Anticommutation bounds for Ising bonds with mixed axes on a tube of 3 stacked triangles

With Pauli matrices X, Y, Z on 9 sites, H is the sum of
XᵢXⱼ on i–j = 4–5, 4–6, 5–6
2ZᵢZⱼ on i–j = 1–2, 1–3, 1–4, 2–3, 2–5, 3–6, 4–7, 5–8, 6–9, 7–8, 7–9, 8–9
Bound its lowest eigenvalue E₀.

Bounds, including those on the stars' eigenvalues, are rounded outwards (lower ones down, upper ones up). Percentages come from the printed bounds.

The 15 terms alone give E₀ ≥ −3×1 − 12×2 = −27. If strings P anticommute in pairs, (Σ cP)² = Σ c². Split H into such groups, and add up their minima:
  X₄X₅ + 2Z₄Z₇ ≥ −√5
  X₄X₆ + 2Z₁Z₄ ≥ −√5
  X₅X₆ + 2Z₃Z₆ ≥ −√5
  the 9 terms left, one by one, ≥ −18
So E₀ ≥ −3×√5 − 9×2 ≥ −24.709.

Halving some terms between two groups does better:
  0.5X₄X₅ + 2Z₄Z₇ ≥ −√4.25
  0.5X₄X₅ + 2Z₅Z₈ ≥ −√4.25
  0.5X₄X₆ + 2Z₁Z₄ ≥ −√4.25
  0.5X₄X₆ + 2Z₃Z₆ ≥ −√4.25
  0.5X₅X₆ + 2Z₂Z₅ ≥ −√4.25
  0.5X₅X₆ + 2Z₆Z₉ ≥ −√4.25
  the 6 terms left, one by one, ≥ −12
So E₀ ≥ −6×√4.25 − 6×2 ≥ −24.370.

Or split H into stars, each with half of each of one site's bonds. Their lowest eigenvalues are at least −3 for {1,2,3,7,8,9} and −2.237 for {4,5,6}, so E₀ ≥ −24.711.

From above, take a stabilizer state with Z₁Z₃ = Z₁Z₄ = Z₂Z₃ = Z₂Z₅ = Z₃Z₆ = Z₄Z₇ = Z₅Z₈ = Z₆Z₉ = −1. Then Z₇Z₉ = Z₁Z₃·Z₁Z₄·Z₃Z₆·Z₄Z₇·Z₆Z₉ = −1, Z₈Z₉ = Z₂Z₃·Z₂Z₅·Z₃Z₆·Z₅Z₈·Z₆Z₉ = −1, Z₁Z₂ = Z₁Z₃·Z₂Z₃ = +1 (frustrated) and Z₇Z₈ = Z₁Z₃·Z₁Z₄·Z₂Z₃·Z₂Z₅·Z₄Z₇·Z₅Z₈ = +1 (frustrated). The other 3 terms average 0, as each anticommutes with one of these (X₄X₅ with Z₁Z₄, X₄X₆ with Z₁Z₄, X₅X₆ with Z₂Z₅). So E₀ ≤ −10×2 + 2×2 = −16.

Diagonalization certifies −16.16516 ≤ E₀ ≤ −16.16515. Relative to that upper bound, the groups are 51% off, the stars 53% and the stabilizer state 1.0%. A moment bound minimizes ⟨H⟩ requiring only ⟨O†O⟩ ≥ 0, for O in the span of 1 and:
  the 27 single Paulis (8 moments after symmetry): E₀ ≥ −19.501, 21% off
  the 15 terms, knowing only which anticommute (Lovász): E₀ ≥ −24.370, 51% off
  the terms, with their true products (15 moments): E₀ ≥ −16.1663, 0.0071% off
  + all strings on a site or bond (27 moments): E₀ ≥ −16.16590, 0.0046% off
  + products of touching terms (40 moments, 0.1 s): E₀ ≥ −16.16516, <0.001% off
  + products of any two terms (77 moments, 0.4 s): E₀ ≥ −16.16516, <0.001% off

Uncertified means of each type of term:
term | Lovász | last relaxation | a ground state
XX | −0.243 | −0.103 | −0.103
ZZ | −0.985 | −0.660 | −0.660